Weighted clusters for the spin-1/2 XY model in a field on the triangle-decorated triangular lattice, J = (1, 1), Δ = 0, h = 0.3

Spins 1/2 sit on the infinite triangular lattice with an extra site joined to both ends of every bond. Its 2D cell has four sites (A, B1 to B3), and A(1,0) is A shifted by (1,0) cells. Each cell's nine bonds form two symmetry classes:
class 1, J₁ = 1: A–A(1,0), A–A(0,1), A–A(1,−1) (original bonds, making a connected net)
class 2, J₂ = 1: A–B1, A–B1(1,−1), A–B2, A–B2(0,1), A–B3, A–B3(−1,0) (making a connected net)
H = Σ J (SˣᵢSˣⱼ + SʸᵢSʸⱼ + Δ SᶻᵢSᶻⱼ) − h Σ Sᶻᵢ counts each bond once, with Δ = 0, h = 0.3 and ħ = 1. Bound the ground-state energy per site, e.

Bounds are rounded outwards (lower ones down, upper ones up), and the levels in the term-by-term sum down. Gaps and percentages come from the printed numbers.

Let t₁, t₂ be the means of ⟨SˣSˣ + SʸSʸ⟩ over each class, z₁, z₂ those of ⟨SᶻSᶻ⟩ over each class and m(A), m(B) those of ⟨Sᶻ⟩ over each letter's sites. Then e = 0.75 t₁ + 1.5 t₂ − 0.075 m(A) − 0.225 m(B). Let each bond take the field 0.025 |J| from an A site and 0.15 |J| from a B site. One bond splits by its total Sᶻ, with levels −0.5, 0.5, −0.025, 0.025 in class 1; ±√(0.5² + 0.0625²), −0.0875, 0.0875 in class 2. Term by term, e ≥ −(3/4) × 0.5 − (3/2) × 0.5039 > −1.1309.

Any state bounds e from above. These repeat a unit along the given cell vectors, perhaps with commuting or disjoint gates on top, so that interval arithmetic can evaluate them on the infinite lattice.
optimized unit | repeated by | e ≤
twelve unentangled spins | (1,1) (1,−2) | −0.3144
twelve spins with 27 commuting gates exp(−iθSᶻSᶻ), one a bond, in local axes | (1,1) (1,−2) | −0.3285
one 12-site cluster | (1,1) (1,−2) | −0.3277
one 12-site cluster joined by two 4-site gates | (1,1) (1,−2) | −0.3407

For Anderson's cluster bound, spread one cell's total couplings, 3 for t₁, 6 for t₂, 0 for z₁, 0 for z₂, −0.3 for m(A) and −0.9 for m(B), over the matching terms in a cluster, to make an operator W. Averaged over its symmetry copies, ⟨W⟩ = 4e in the ground state, so e ≥ λ/4 for its lowest eigenvalue λ. The weights can be tuned, and other terms added with weights that cancel over equivalent places, since neither changes that average. These are six of 50 clusters tried with tuned weights, each the best trade-off of bound and simplicity in its size range, except V, picked as a weaker contrast:
I, a class-1 triangle with two of its 24 neighbours: A, A(1,0), A(0,1), B3, B1(1,0)
II, A with six of its twelve neighbours: A, B3(−1,0), A(−1,0), A(0,−1), A(−1,1), B1, B2
III, a class-2 bond with seven of its eleven neighbours: A, B1, A(−1,1), B1(1,−1), A(1,−1), A(−1,0), A(0,1), B2(0,1), B3(−1,0)
IV, A with eleven of its twelve neighbours: A, B3(−1,0), A(−1,0), A(0,−1), A(−1,1), B1, B2, A(0,1), A(1,−1), A(1,0), B2(0,1), B1(1,−1)
V, a class-1 triangle with nine of its 24 neighbours: A, A(1,0), A(0,1), A(1,1), A(1,−1), A(−1,1), B1, B2(1,0), B3(0,1), B1(1,−1), B2(1,1), B3(−1,1)
VI, A with its twelve neighbours: A, A(1,0), A(−1,0), A(0,1), A(0,−1), A(1,−1), A(−1,1), B1, B2, B3, B2(0,1), B3(−1,0), B1(1,−1)

The table has certified lower bounds on e, with the number of free weights in brackets. The gap is from a row's best bound to the best trial state's energy, relative to that energy's magnitude, 0.3407.
cluster | sites | bonds by class | equal weights | tuned weights | added pair terms | added three-site terms | gap | seconds
I | 5 | 3+4 | −0.4998 | −0.4199 (5) | none free | −0.4133 (11) | 21% | 0.1
II | 7 | 5+6 | −0.4895 | −0.4026 (13) | −0.4024 (15) | −0.3969 (42) | 16% | 0.6
III | 9 | 6+8 | −0.4748 | −0.3908 (21) | −0.3905 (33) | −0.3870 (120) | 14% | 4
IV | 12 | 12+10 | −0.4971 | −0.3792 (28) | −0.3787 (62) | not run | 11% | 14
V | 12 | 9+12 | −0.4317 | −0.4042 (5) | none free | −0.3994 (14) | 17% | 3
VI | 13 | 12+12 | −0.4718 | −0.3719 (5) | none free | not run | 9.2% | 3
On VI, tuned weights close 76% of the gap from −0.4718 and added pair terms none. The 9 sites of III beat the 12 of V by 0.0124.

Number the sites of V from 1 to 12. Each row's terms share its weight evenly.
for | terms | equal weight | mean in a ground state of that W | tuned weight
t₁ | 1–2, 1–3, 2–3 | 1 | −0.147 | 0.2
t₁ | 1–5, 1–6, 2–4, 2–5, 3–4, 3–6 | 2 | 0.039 | 2.8
t₂ | 1–7, 1–10, 2–8, 2–11, 3–9, 3–12 | 3 | −0.184 | 3.08
t₂ | 4–9, 4–11, 5–8, 5–10, 6–7, 6–12 | 3 | −0.306 | 2.92
z₁ | 1–2, 1–3, 2–3 | 0 | −0.064 | 0.43
z₁ | 1–5, 1–6, 2–4, 2–5, 3–4, 3–6 | 0 | 0.001 | −0.43
z₂ | 1–7, 1–10, 2–8, 2–11, 3–9, 3–12 | 0 | −0.063 | 0.03
z₂ | 4–9, 4–11, 5–8, 5–10, 6–7, 6–12 | 0 | −0.141 | −0.03
m(A) | 1, 2, 3 | −0.15 | 0.004 | −0.07
m(A) | 4, 5, 6 | −0.15 | −0.130 | −0.23
m(B) | 7, 8, 9, 10, 11, 12 | −0.9 | 0.230 | −0.9
Equal weights let t₂ be −0.306 on 4–9 but −0.184 on the equivalent 1–7. Tuning gives these two terms the weights 0.49 and 0.51, and both means become −0.203 in a mixture of the tuned W's lowest states. For total Sᶻ = −1, 0, 1, 2, 3, W's lowest levels are −1.4021, −1.6029, −1.6167, −1.6023, −1.5467, and no other sector goes below the least of them. With these rounded weights, interval Cholesky factorization proves W ≥ −1.6167, so e ≥ −0.4042.

The best lower bound is the table's entry for VI with tuned weights, whose certificate isn't printed. So −0.3719 ≤ e ≤ −0.3407, which is 0.0263 to 0.0575 below the unentangled state's −0.3144.
uncertified mean | optimum of cluster VI | best trial state | difference × coefficient in e
t₁ | −0.0990 | −0.0557 | 0.0325
t₂ | −0.1497 | −0.1484 | 0.0020
z₁ | −0.0072 | −0.0042 | 0.0000
z₂ | −0.0536 | −0.0372 | 0.0000
m(A) | −0.0707 | −0.0302 | −0.0030
m(B) | 0.3484 | 0.3494 | −0.0002
The last column adds up to 0.0313, which differs from cluster VI's gap of 0.0312 owing to rounding.

Retuning cluster IV, without added terms, at other values of h gives these bounds, beside some of its uncertified means:
h | e ≥ | m(A) | m(B)
0.1 | −0.3356 | −0.09 | 0.27
0.5 | −0.4297 | −0.05 | 0.37
0.7 | −0.4857 | −0.01 | 0.39
1.1 | −0.6168 | 0.12 | 0.44
Used as a trial state at another h, the original ground state has energy e + (−0.25 m(A) − 0.75 m(B))(h − 0.3), which can't be below that row's bound. Since e ≤ −0.3407, h = 1.1 gives 0.25 m(A) + 0.75 m(B) ≤ (−0.6168 + 0.3407)/(−0.8) ≤ 0.346 and h = 0.1 gives 0.25 m(A) + 0.75 m(B) ≥ (−0.3356 + 0.3407)/0.2 ≥ 0.025.